Raising a lower bound a few operators at a time: 5 electrons in 7 orbitals of CoB⁺ at 3.15 Å

CoB⁺, with its nuclei 3.15 Å apart along z. We keep 5 electrons in 7 localized ROHF/def2-TZVP orbitals of the doublet, and freeze the other 26. Filled in the mean field: 1 = s(B), 2 = dxy(Co). Half filled: 3 = pz(B). Empty: 4 = px(B), 5 = py(B), 6 = s(Co), 7 = dz²(Co).

Let a_p and b_p remove an up and a down electron from orbital p, and E_pq = a_p†a_q + b_p†b_q. Then H = Σ h_pq E_pq + ½ Σ (pq|rs) (E_pq E_rs − δ_qr E_ps) is defined by these rounded integrals, with h_pq = h_qp and (pq|rs) = (qp|rs) = (rs|pq). Any others are set to zero. That can drop small repulsion integrals, apart from their mean field, which we add to h. With that and the rounding, this H is only a model of the active space. Energies are in millihartree.
h11 = −1882, h22 = −2070, h33 = −1637, h44 = −1608, h55 = −1608, h66 = −1417, h77 = −2084, h13 = 50, h16 = 49, h17 = −8, h36 = −14, h37 = 42, h67 = 24
(11|11) = 460, (11|22) = 179, (11|33) = 417, (11|44) = 448, (11|55) = 448, (11|66) = 199, (11|77) = 187, (22|22) = 887, (22|33) = 189, (22|44) = 161, (22|55) = 161, (22|66) = 352, (22|77) = 824, (33|33) = 427, (33|44) = 402, (33|55) = 402, (33|66) = 198, (33|77) = 198, (44|44) = 480, (44|55) = 430, (44|66) = 184, (44|77) = 168, (55|55) = 480, (55|66) = 184, (55|77) = 168, (66|66) = 269, (66|77) = 351, (77|77) = 914
(13|13) = 86, (14|14) = 91, (15|15) = 91, (16|16) = 15, (17|17) = 2, (26|26) = 9, (27|27) = 40, (34|34) = 24, (35|35) = 24, (36|36) = 28, (37|37) = 5, (45|45) = 25, (46|46) = 4, (56|56) = 4, (67|67) = 8
(11|13) = −3, (11|16) = −44, (11|17) = −13, (11|36) = 64, (11|37) = 17, (11|67) = 12, (22|13) = −40, (22|16) = 13, (22|17) = 14, (22|36) = −49, (22|37) = −35, (22|67) = −27, (33|13) = 33, (33|16) = −23, (33|17) = −6, (33|36) = 62, (33|37) = 15, (33|67) = 11, (44|13) = 24, (44|16) = −39, (44|17) = −12, (44|36) = 64, (44|37) = 18, (44|67) = 11, (55|13) = 24, (55|16) = −39, (55|17) = −12, (55|36) = 64, (55|37) = 18, (55|67) = 11, (66|13) = −30, (66|17) = 3, (66|36) = −19, (66|37) = −10, (66|67) = −6, (77|13) = −43, (77|16) = 12, (77|17) = 17, (77|36) = −48, (77|37) = −40, (77|67) = −27
(13|16) = 18, (13|17) = 4, (13|36) = 15, (13|37) = 6, (14|34) = 15, (14|46) = −10, (14|47) = −4, (15|35) = 15, (15|56) = −10, (15|57) = −4, (16|17) = 5, (16|36) = −12, (16|37) = −4, (16|67) = −3, (17|36) = −4, (17|37) = −2, (23|26) = −2, (26|27) = −4, (34|46) = 5, (35|56) = 5, (36|37) = 9, (36|67) = 5

E₀ is the lowest energy of this finite-basis H for 5 electrons with total spin 1/2. ⟨H⟩ is linear in the moments γ_pq = ⟨E_pq⟩ and Γ(pq|rs) = ⟨E_pq E_rs⟩ − δ_qr γ_ps, the spin-free one- and two-electron reduced density matrices (RDMs). As H is real, we can take the state to be real, with γ_pq = γ_qp and Γ(pq|rs) = Γ(rs|pq) = Γ(qp|sr). Minimizing ⟨H⟩ over all values of the moments that meet a chosen set of necessary conditions is a semidefinite program, and gives a lower bound (the variational 2-RDM method, or bootstrap).

Our operators are the excitations E_pq, the triplet excitations M_pq = √6 b_p†a_q, the singlet pairs S_pq = b_q a_p + b_p a_q, the triplet pairs T_pq = √6 a_q a_p, the hole pairs S† and T†, and c_p = √2 a_p and c†. The square roots only clear fractions. Averaging a state over all directions of its spin leaves γ and Γ unchanged, so we always do so, for trial states too. Then γ and Γ determine the averages of our operators' products. Normal ordering gives
⟨S_pq†S_rs⟩ = Γ(pr|qs) + Γ(ps|qr)
⟨T_pq†T_rs⟩ = Γ(pr|qs) − Γ(ps|qr)

The N-representability conditions that we impose are:
- Sum rules, two for the number of electrons and one for the total spin: Σ γ_pp = 5, Σ_r Γ(pq|rr) = 4γ_pq and Σ Γ(pq|qp) = −4.
- Box bounds: 0 ≤ γ_pp ≤ 2, 0 ≤ Γ(pp|qq) ≤ 4, and any other γ is within ±1 and Γ within ±2.
- ⟨A†A⟩ ≥ 0 for each single operator A above.
- The square O†O has ⟨O†O⟩ ≥ 0 for every real combination O of the operators in a chosen basis, so that their moment matrix ⟨A†B⟩ is positive semidefinite. It has a block for each type of operator, and the constant 1 counts as type E. Complete blocks give the P (S, T), Q (S†, T†) and G (E, M) conditions.

This H is small enough to diagonalize, so we do that first. To make a trial state, we take the main kets of the exact lowest state, and optimize and round their amplitudes. This trial state, which we don't normalize, gives an upper bound. In its kets, pq creates the singlet pair a_p†b_q† + a_q†b_p†, pp creates a_p†b_p†, and a lone p creates a_p†.
ψ = 50|11 37 2⟩ + 25|11 27 3⟩ − 8|11 33 2⟩ − 8|37 44 2⟩ − 8|37 55 2⟩ − 4|27 44 3⟩ − 4|27 55 3⟩ + 3|11 23 6⟩ + 2|17 44 2⟩ + 2|17 55 2⟩ − |12 36 7⟩ − |17 33 2⟩ − |26 33 7⟩ + |27 44 1⟩ + |27 55 1⟩ + |33 44 2⟩ + |33 55 2⟩
Its energy is U ≈ −6483.817. The orbitals hold 1.90, 1.00, 1.01, 0.05, 0.05, 0.01 and 0.98 electrons. By the gap we mean U minus the lower bound, and by a gain or loss a rise or fall of the lower bound. We also solve with complete blocks beforehand, and use that bound and E₀ to judge our progress and decide when to stop.

We start with these operators in the basis:
Complete blocks: E, M, S†, T†
The bound is then −6521.8.

At each step we look for single operators or small groups that would rule out the current minimizer, and shortlist them, mainly by cheap estimates that use ψ. We try each candidate by solving again, and keep the one that raises the bound most per operator. Those that we show or work through are picked afterwards: the winner, and a sample that favours large gains and violations. Choices are made before rounding, and ties or very near ties are broken arbitrarily. Gains, losses and computed bounds follow from the rounded gaps, so a very small gain or loss shows as zero. Moments, matrix entries, weights and other diagnostics are each rounded from unrounded values, so they can disagree in the last digits, or show as zero when small. Numbers are computed in floating point unless they are called proved. Proved bounds are rounded outwards, and the windows between them come from the printed numbers. By the minimizer we mean the optimal moments, taken near their analytic centre if they aren't unique.

The dual solution is a certificate: it writes ⟨H⟩ as the bound plus nonnegative terms, such as weighted squares. A term's slack is its value in ψ, so the slacks add up to the gap and show where the bound, or ψ, falls short. In a tight certificate, an operator's square can therefore have a large weight only if the operator nearly annihilates ψ. A certificate's split into squares isn't unique, so squares that we quote in different places can come from different splits. If a square averages to −v at the minimizer, forcing it up to zero should raise the bound by about kv²/2, where k is its stiffness. A new operator often gains more than that, since it allows other squares too. One extra solve gives the stiffness of every square: 1/k = gᵀ(∇²Φ)⁻¹g, where g is the gradient of that average with respect to the independent moments, and Φ = −μ Σ log det is the interior-point solver's barrier, summed over the blocks and scalar inequalities, at the central path's point with μ = gap/200.

Step 1. The gap is 38.0. We try 14 candidates, and show 7.
Slack in each block or other part of the certificate, leaving out any that rounds to zero: box bounds 1.5, single operators 2.3, E 19.7, M 5.5, S† 9.0.
(a) The minimizer has Γ(45|45) = −0.12 (0.05 in ψ; coefficient 25 in ⟨H⟩, counting every term with this moment), Γ(11|11) = 1.73, Γ(14|14) = −0.37, Γ(15|15) = −0.37, Γ(44|44) = 0 and Γ(55|55) = 0. For O = S44 + S55 + 0.4 S11,
⟨O†O⟩ = 2Γ(44|44) + 2Γ(55|55) + 0.32Γ(11|11) + 4Γ(45|45) + 1.6Γ(14|14) + 1.6Γ(15|15) = 0.00 + 0.00 + 0.55 − 0.48 − 0.59 − 0.59 = −1.11, against 0.05 in ψ.
Adding S11, S44 and S55 would give the enlarged matrix the lowest eigenvalue −0.51, whose eigenvector's square has stiffness 42, which suggests a gain of 5.5. They gain 7.0.
(b) The minimizer has Γ(36|73) = 0.16 (0.00 in ψ; coefficient 18 in ⟨H⟩) and Γ(36|63) = 0.05 (0.00 in ψ; coefficient 28 in ⟨H⟩). For A = T36, B = T37 and C = T16,
⟨A†A⟩ = Γ(33|66) − Γ(36|63) = 0
⟨A†B⟩ = Γ(33|67) − Γ(36|73) = −0.25, ⟨B†B⟩ = Γ(33|77) − Γ(37|73) = 0.58
⟨A†C⟩ = Γ(13|66) − Γ(16|63) = 0.12, ⟨B†C⟩ = Γ(13|67) − Γ(17|63) = −0.02, ⟨C†C⟩ = Γ(11|66) − Γ(16|61) = 0.46
So O = A + 0.4B − 0.2C has ⟨O†O⟩ = −0.13, against 0.044 in ψ.
Adding T16, T36 and T37 would give eigenvalue −0.11 and stiffness 67, so we expect 0.4. They gain 0.9.
(c) For O = S55 + 0.2 S11,
⟨O†O⟩ = 2Γ(55|55) + 0.08Γ(11|11) + 0.8Γ(15|15) = 0.000 + 0.138 − 0.296 = −0.158, against 0.013 in ψ.
Adding S11 and S55 would give eigenvalue −0.15 and stiffness 220, so we expect 2.5. They gain 2.0.
Gains from other candidates: S22 and S66 → 0.7; S33 and S66 → 1.4; S44 and S55 → 0.7; T36 and T37 → 0.5.
We keep S11, S44 and S55. To see why S55 and S11 go together, note that S55|37 55 2⟩ = S11|11 37 2⟩. These kets have amplitudes −8 and 50 in ψ, so they cancel in S55 + 0.16 S11. Its square averages to 0.0065 in ψ, against 0.10 for S55 alone. The new certificate has S11 in the square of S44 + S55 + 0.38 S11, with weight 11, and its cross terms with S11 supply 17 of the coefficient 91 of Γ(15|15) in ⟨H⟩.

Step 2. The gap is 31.0. We try 15 candidates, and show 7.
(a) The minimizer has Γ(24|24) = 0.010 (0.000 in ψ; coefficient 0 in ⟨H⟩), Γ(14|14) = −0.339 (−0.30 in ψ; coefficient 91 in ⟨H⟩), Γ(11|11) = 1.77, Γ(12|12) = −0.007, Γ(22|22) = 0 and Γ(44|44) = 0.065. For O = S22 − S44 − 0.2 S11,
⟨O†O⟩ = 2Γ(22|22) + 2Γ(44|44) + 0.08Γ(11|11) − 4Γ(24|24) − 0.8Γ(12|12) + 0.8Γ(14|14) = 0.000 + 0.130 + 0.142 − 0.040 + 0.006 − 0.271 = −0.033, against 0.013 in ψ.
Adding S22 would give eigenvalue −0.023 and stiffness 5.2, so we expect less than 0.1. It gains 0.0.
(b) The minimizer has Γ(36|73) = 0.15 (0.00 in ψ; coefficient 18 in ⟨H⟩), Γ(36|63) = 0.06 (0.00 in ψ; coefficient 28 in ⟨H⟩), Γ(33|77) = 0.69 (0.98 in ψ), Γ(33|66) = 0.06, Γ(33|67) = −0.10 and Γ(37|73) = 0.07. For O = T36 + 0.4 T37,
⟨O†O⟩ = [Γ(33|66) − Γ(36|63)] + 0.16[Γ(33|77) − Γ(37|73)] + 0.8[Γ(33|67) − Γ(36|73)] = 0.000 + 0.099 − 0.200 = −0.101, against 0.042 in ψ.
Adding T36 and T37 would give eigenvalue −0.088 and stiffness 59, so we expect 0.2. They gain 0.4.
Gains from other candidates: S33 → 1.4; S66 → 0.1; S67 → 0.0; S77 → 0.0; T36 and T67 → 0.1.
We keep S33, which takes a singlet pair from pz(B). The new certificate has S33 in the square of S33 + 0.55 S44 + 0.55 S55 + 0.28 S11, with weight 3.4, and its cross terms with S33 supply 7.6 of the coefficient 24 of Γ(35|35) in ⟨H⟩.

Step 3. The gap is 29.63. We try 14 candidates, and show 8.
Terms with most slack, taking at most one from each block: the square of E33 + 0.99 E44 + 0.99 E55 − 2.72 + … with weight 57 has 8; the square of S11† + 0.37 S13† + 0.31 S33† − 0.23 S16† + … with weight 49 has 3.6; the square of M16 − 0.78 M11 − 0.76 M36 + 0.64 M44 + … with weight 4.7 has 2.2.
(a) The minimizer has Γ(36|36) = −0.19 (0.00 in ψ; coefficient 28 in ⟨H⟩), Γ(33|33) = 0.01 and Γ(66|66) = 0. For O = S33 + S66,
⟨O†O⟩ = 2Γ(33|33) + 2Γ(66|66) + 4Γ(36|36) = 0.02 + 0.00 − 0.76 = −0.74, against 0.069 in ψ.
Adding S66 would give eigenvalue −0.40 and stiffness 24, so we expect 1.9. It gains 2.21.
(b) The minimizer has Γ(33|36) = −0.13 (0.01 in ψ; coefficient 124 in ⟨H⟩), Γ(33|66) = 0.06 and Γ(36|63) = 0.06. For O = S33 + 0.8 S36,
⟨O†O⟩ = 2Γ(33|33) + 0.64[Γ(33|66) + Γ(36|63)] + 3.2Γ(33|36) = 0.02 + 0.08 − 0.42 = −0.32, against 0.090 in ψ.
Adding S36 would give eigenvalue −0.26 and stiffness 70, so we expect 2.4. It gains 2.63.
Gains from other candidates: S13 → 1.04; S16 → 0.66; S17 → 0.11; S77 → 0.06; T16, T36 and T37 → 0.71; T36 and T37 → 0.45.
We keep S36, which takes a singlet pair from pz(B) and s(Co). Since S36 takes an electron from the nearly empty s(Co), it nearly annihilates ψ, and its square averages to only 0.0047 there. The new certificate has S36 in the square of S36 + 0.96 S33 + 0.31 S44 + 0.31 S55 + …, with weight 7.8, and its cross terms with S36 supply 30 of the coefficient 124 of Γ(33|36) in ⟨H⟩.

Step 4. The gap is 27.00. We try 13 candidates, and show 6.
Slack by part: single operators 1.1, E 14.8, M 5.3, S 1.8, S† 4.0.
The minimizer has Γ(36|36) = −0.20 (0.00 in ψ; coefficient 28 in ⟨H⟩), Γ(33|33) = 0.06 and Γ(66|66) = 0. For O = S66 + 0.9 S33,
⟨O†O⟩ = 2Γ(66|66) + 1.62Γ(33|33) + 3.6Γ(36|36) = 0.00 + 0.10 − 0.72 = −0.62, against 0.056 in ψ.
Adding S66 would give eigenvalue −0.48 and stiffness 24, so we expect 2.8. It gains 4.84.
Other candidates:
add | lowest eigenvector of the enlarged matrix | eigenvalue −v | eigenvector's square in ψ | k | kv²/2 | gain
S13 | 0.7 S44 + 0.7 S55 + 0.3 S11 + 0.2 S13 + … | −0.051 | 0.030 | 430 | 0.56 | 0.92
S17 | 0.7 S44 + 0.7 S55 + 0.3 S11 − 0.1 S17 + … | −0.011 | 0.044 | 900 | 0.05 | 0.16
S22 | 0.7 S22 − 0.6 S33 − 0.2 S36 − 0.1 S44 + … | −0.14 | 0.035 | 12 | 0.12 | 0.21
S77 | 0.8 S77 + 0.6 S33 + 0.1 S36 + 0.03 S11 + … | −0.11 | 0.031 | 12 | 0.07 | 0.15
T16, T36, T37 | 0.9 T36 + 0.3 T37 − 0.2 T16 | −0.085 | 0.023 | 74 | 0.27 | 0.32
We keep S66, which takes a singlet pair from s(Co). Since S66 takes an electron from the nearly empty s(Co), it nearly annihilates ψ, and its square averages to about 0 there. The new certificate has S66 in the square of S66 − 0.49 S36 + 0.21 S33 + 0.06 S11 + …, with weight 22, and its cross terms with S66 supply 19 of the coefficient 28 of Γ(36|36) in ⟨H⟩.

Step 5. The gap is 22.16. We try 12 candidates, and show 8.
(a) The minimizer has Γ(36|73) = 0.09 (0.00 in ψ; coefficient 18 in ⟨H⟩), Γ(33|67) = −0.12 (−0.06 in ψ; coefficient 22 in ⟨H⟩), Γ(36|63) = 0.035 (0.00 in ψ; coefficient 28 in ⟨H⟩), Γ(33|66) = 0.035, Γ(33|77) = 0.83 and Γ(37|73) = 0.08. For O = T36 + 0.3 T37,
⟨O†O⟩ = [Γ(33|66) − Γ(36|63)] + 0.09[Γ(33|77) − Γ(37|73)] + 0.6[Γ(33|67) − Γ(36|73)] = 0.000 + 0.068 − 0.126 = −0.058, against 0.019 in ψ.
Adding T36 and T37 would give eigenvalue −0.051 and stiffness 90, so we expect 0.12. They gain 0.14.
(b) The minimizer has Γ(16|36) = 0.147 (0.00 in ψ; coefficient −24 in ⟨H⟩), Γ(11|33) = 1.71, Γ(13|31) = −0.87, Γ(13|36) = −0.13, Γ(16|33) = 0.04, Γ(36|66) = 0.027 and Γ(66|66) = 0.021. For O = S66 − 0.5 S36 − 0.4 S13,
⟨O†O⟩ = 2Γ(66|66) + 0.25[Γ(33|66) + Γ(36|63)] + 0.16[Γ(11|33) + Γ(13|31)] − 2Γ(36|66) − 1.6Γ(16|36) + 0.4[Γ(13|36) + Γ(16|33)] = 0.042 + 0.018 + 0.134 − 0.054 − 0.235 − 0.036 = −0.131, against 0.14 in ψ.
Adding S13 would give eigenvalue −0.14 and stiffness 200, so we expect 2.0. It gains 2.66.
(c) The minimizer has Γ(67|67) = −0.053 (0.00 in ψ; coefficient 8 in ⟨H⟩) and Γ(77|77) = 0. For O = S77 + 0.8 S66,
⟨O†O⟩ = 2Γ(77|77) + 1.28Γ(66|66) + 3.2Γ(67|67) = 0.000 + 0.027 − 0.170 = −0.143, against 0 in ψ.
Adding S77 would give eigenvalue −0.12 and stiffness 11, so we expect 0.08. It gains 0.11. The new minimizer satisfies this square mainly by moving Γ(67|67) from −0.053 to 0.000.
Gains from other candidates: S17 → 0.14; S22 → 0.89; S67 → 0.51; T13, T36 and T37 → 0.19; T36, T37 and T67 → 0.24.
We keep S13, which takes a singlet pair from s(B) and pz(B).

Step 6. The gap is 19.50. We try 12 candidates, and show 7.
add | eigenvector | −v | in ψ | k | kv²/2 | gain
S22 | 0.7 S22 + 0.7 S66 − 0.2 S36 + 0.1 S33 + … | −0.40 | 0.005 | 13 | 1.0 | 1.09
S67 | 0.7 S67 + 0.6 S33 − 0.2 S44 − 0.2 S55 + … | −0.24 | 0.028 | 26 | 0.75 | 0.88
S77 | 0.7 S77 + 0.4 S66 + 0.3 S44 + 0.3 S55 + … | −0.11 | 0.014 | 7.3 | 0.04 | 0.09
T13, T36 | T36 + 0.06 T13 | −0.011 | 0.020 | 210 | 0.01 | 0.04
T16, T36 | T36 − 0.2 T16 | −0.011 | 0.0089 | 210 | 0.01 | 0.04
T36, T37 | T36 + 0.2 T37 | −0.045 | 0.010 | 92 | 0.09 | 0.15
T36, T37, T67 | 0.8 T36 + 0.4 T67 + 0.4 T37 | −0.10 | 0.037 | 37 | 0.19 | 0.31
We keep S22, which takes a singlet pair from dxy(Co).

Step 7. The gap is 18.41. We try 12 candidates, and show 5.
Slack by part: single operators 1.0, E 9.8, M 3.2, S 2.3, S† 2.1.
Terms with most slack: the square of E13 + 0.65 E33 + 0.62 E44 − 1.58 + … with weight 83 has 5.8; the square of S11† + 0.31 S33† + 0.24 S13† + 0.2 S44† + … with weight 50 has 2.0; the square of M36 − 0.72 M44 − 0.72 M55 − 0.66 M16 + … with weight 4.0 has 1.4.
(a) The minimizer has Γ(67|67) = −0.13 (0.00 in ψ; coefficient 8 in ⟨H⟩), Γ(66|66) = 0.02 and Γ(77|77) = 0. For O = S77 + 0.9 S66,
⟨O†O⟩ = 2Γ(77|77) + 1.62Γ(66|66) + 3.6Γ(67|67) = 0.00 + 0.03 − 0.47 = −0.44, against 0 in ψ.
Adding S77 would give eigenvalue −0.33 and stiffness 21, so we expect 1.1. It gains 2.17.
(b) The minimizer has Γ(36|37) = −0.09 (0.00 in ψ; coefficient 18 in ⟨H⟩), Γ(33|33) = 0.02, Γ(66|77) = 0.10 and Γ(67|76) = −0.08. For O = S33 + S67,
⟨O†O⟩ = 2Γ(33|33) + [Γ(66|77) + Γ(67|76)] + 4Γ(36|37) = 0.04 + 0.02 − 0.36 = −0.30, against 0.070 in ψ.
Adding S67 would give eigenvalue −0.21 and stiffness 26, so we expect 0.57. It gains 0.85.
(c) The minimizer has Γ(37|76) = 0.19 (0.00 in ψ; coefficient 0 in ⟨H⟩) and Γ(36|77) = −0.14 (0.00 in ψ; coefficient −96 in ⟨H⟩). For A = T36, B = T67 and C = T37,
⟨A†A⟩ = Γ(33|66) − Γ(36|63) = 0
⟨A†B⟩ = Γ(36|67) − Γ(37|66) = −0.01, ⟨B†B⟩ = Γ(66|77) − Γ(67|76) = 0.17
⟨A†C⟩ = Γ(33|67) − Γ(36|73) = −0.18, ⟨B†C⟩ = Γ(36|77) − Γ(37|76) = −0.33, ⟨C†C⟩ = Γ(33|77) − Γ(37|73) = 0.75
So O = A + 0.6B + 0.5C has ⟨O†O⟩ = −0.14, against 0.076 in ψ.
Adding T36, T37 and T67 would give eigenvalue −0.090 and stiffness 36, so we expect 0.15. They gain 0.30.
Gains from other candidates: S37 → 0.50; T13, T36 and T37 → 0.21.
We keep S77, which takes a singlet pair from dz²(Co).

Step 8. The gap is 16.24. We try 12 candidates, and show 7.
(a) The minimizer has Γ(36|37) = −0.064 (0.00 in ψ; coefficient 18 in ⟨H⟩), Γ(33|33) = 0.00, Γ(66|77) = 0.07 and Γ(67|76) = −0.05. For O = S33 + 0.9 S67,
⟨O†O⟩ = 2Γ(33|33) + 0.81[Γ(66|77) + Γ(67|76)] + 3.6Γ(36|37) = 0.00 + 0.02 − 0.23 = −0.21, against 0.070 in ψ.
Adding S67 would give eigenvalue −0.15 and stiffness 38, so we expect 0.43. It gains 0.67.
(b) The minimizer has Γ(37|76) = 0.15 (0.00 in ψ; coefficient 0 in ⟨H⟩) and Γ(36|73) = 0.07 (0.00 in ψ; coefficient 18 in ⟨H⟩). For A = T36, B = T67 and C = T37,
⟨A†A⟩ = Γ(33|66) − Γ(36|63) = 0
⟨A†B⟩ = Γ(36|67) − Γ(37|66) = −0.02, ⟨B†B⟩ = Γ(66|77) − Γ(67|76) = 0.11
⟨A†C⟩ = Γ(33|67) − Γ(36|73) = −0.18, ⟨B†C⟩ = Γ(36|77) − Γ(37|76) = −0.22, ⟨C†C⟩ = Γ(33|77) − Γ(37|73) = 0.70
So O = A + 0.5B + 0.4C has ⟨O†O⟩ = −0.11, against 0.043 in ψ.
Adding T36, T37 and T67 would give eigenvalue −0.079 and stiffness 50, so we expect 0.16. They gain 0.35.
(c) The minimizer has Γ(16|66) = −0.027 (0.000 in ψ; coefficient 0 in ⟨H⟩), Γ(16|61) = −0.058 (0.00 in ψ; coefficient 15 in ⟨H⟩), Γ(11|66) = 0.106 and Γ(66|66) = 0.010. For O = S66 + 0.8 S16,
⟨O†O⟩ = 2Γ(66|66) + 0.64[Γ(11|66) + Γ(16|61)] + 3.2Γ(16|66) = 0.020 + 0.031 − 0.086 = −0.035, against 0.0032 in ψ.
Adding S16 would give eigenvalue −0.036 and stiffness 260, so we expect 0.17. It gains 0.41.
Gains from other candidates: S17 → 0.14; S34 and S46 → 0.03; S34, S46 and S47 → 0.07; T16 and T36 → 0.03.
We keep S67, which takes a singlet pair from s(Co) and dz²(Co).

Step 9. The gap is 15.57. We try 17 candidates, and show 9.
(a) The minimizer has Γ(16|66) = −0.021 (0.000 in ψ; coefficient 0 in ⟨H⟩), Γ(13|66) = 0.025 (0.000 in ψ; coefficient −60 in ⟨H⟩), Γ(16|61) = −0.039 (−0.005 in ψ; coefficient 15 in ⟨H⟩), Γ(11|66) = 0.070, Γ(16|63) = 0.003, Γ(33|66) = 0.011, Γ(36|63) = 0.011, Γ(36|66) = 0.001 and Γ(66|66) = 0.013. For O = S16 + 0.9 S66 − 0.7 S36,
⟨O†O⟩ = [Γ(11|66) + Γ(16|61)] + 1.62Γ(66|66) + 0.49[Γ(33|66) + Γ(36|63)] + 3.6Γ(16|66) − 1.4[Γ(13|66) + Γ(16|63)] − 2.52Γ(36|66) = 0.031 + 0.021 + 0.011 − 0.076 − 0.039 − 0.003 = −0.055, against 0.0066 in ψ.
Adding S16 would give eigenvalue −0.035 and stiffness 200, so we expect 0.12. It gains 0.33.
(b) The minimizer has Γ(57|75) = 0.09 (−0.03 in ψ; coefficient 0 in ⟨H⟩). For A = T57, B = T56 and C = T15,
⟨A†A⟩ = Γ(55|77) − Γ(57|75) = 0.018
⟨A†B⟩ = Γ(55|67) − Γ(56|75) = 0.034, ⟨B†B⟩ = Γ(55|66) − Γ(56|65) = 0.049
⟨A†C⟩ = Γ(15|57) − Γ(17|55) = −0.028, ⟨B†C⟩ = Γ(15|56) − Γ(16|55) = 0.016, ⟨C†C⟩ = Γ(11|55) − Γ(15|51) = 0.10
So O = A − 0.6B + 0.3C has ⟨O†O⟩ = −0.019, against 0.076 in ψ.
Adding T15, T56 and T57 would give eigenvalue −0.013 and stiffness 11, so we expect less than 0.01. They gain 0.00.
(c) The minimizer has Γ(36|73) = 0.06 (0.00 in ψ; coefficient 18 in ⟨H⟩), Γ(33|67) = −0.11 (−0.06 in ψ; coefficient 22 in ⟨H⟩), Γ(33|77) = 0.87 and Γ(37|73) = 0.22. For O = T36 + 0.2 T37,
⟨O†O⟩ = [Γ(33|66) − Γ(36|63)] + 0.04[Γ(33|77) − Γ(37|73)] + 0.4[Γ(33|67) − Γ(36|73)] = 0.000 + 0.026 − 0.068 = −0.042, against 0.0056 in ψ.
Adding T36 and T37 would give eigenvalue −0.042 and stiffness 120, so we expect 0.11. They gain 0.19.
Gains from other candidates: S37 → 0.16; T13, T36 and T37 → 0.23; T35, T56 and T57 → 0.00; T35 and T57 → 0.00; T36 and T67 → 0.01; T46 and T47 → 0.00.
We keep S16, which takes a singlet pair from s(B) and s(Co).

With 11 operators added, the bound is −6499.06 and the gap is 15.24. We stop here, because little is left to gain in this way.

To judge what completing one block would gain, we can add up kv²/2 over the negative eigenvectors that it would have at the last minimizer:
block | lowest eigenvalue | Σ kv²/2 | gain
S | −0.035 | 0.21 | 1.55
T | −0.060 | 0.15 | 0.52
Completing every block, which gives all of P, Q and G, would leave a gap of 13.34. Adding the T1 and T2 conditions as well, ⟨O†O + OO†⟩ ≥ 0 for every cubic O, would leave 2.990.

To see which of the first 8 choices still matter, we take each out of the final basis in turn:
operators | gain when added | loss if removed now
S11, S44, S55 | 7.0 | 10.40
S33 | 1.4 | 6.30
S36 | 2.63 | 4.91
S66 | 4.84 | 7.59
S13 | 2.66 | 2.24
S22 | 1.09 | 2.48
S77 | 2.17 | 1.81
S67 | 0.67 | 0.59

The sum-of-squares certificate for the conditions that we chose, rounded to rational numbers and verified in exact arithmetic, proves E₀ ≥ −6499.06. These are some of its main squares:
weight | operator | slack
479 | E11 + 0.97 E44 + 0.97 E55 − 2.96 + … | 1.4
68 | E15 + 0.21 E51 + 0.17 E35 − 0.17 E56 + … | 0.4
68 | E14 + 0.21 E41 + 0.17 E34 − 0.17 E46 + … | 0.4
52 | S11† + 0.31 S33† + 0.2 S13† + 0.19 S44† + … | 1.9
23 | S44 + 0.24 S11 + 0.19 S55 + 0.15 S13 + … | 0.4
22 | S55 + 0.2 S11 + 0.12 S13 + 0.11 S36 + … | 0.3
The sum E11 + E44 + E55 counts the electrons in s(B), px(B) and py(B) together, and that number fluctuates much less than its parts: its variance is 0.0064 in ψ, against 0.19 for E11 alone.

With the trial state, we have proved −6499.06 ≤ E₀ ≤ −6483.81, a window of 15.25. Our earlier diagonalization gave E₀ ≈ −6485.41, so the lower bound is off by 13.65 and the upper by 1.60.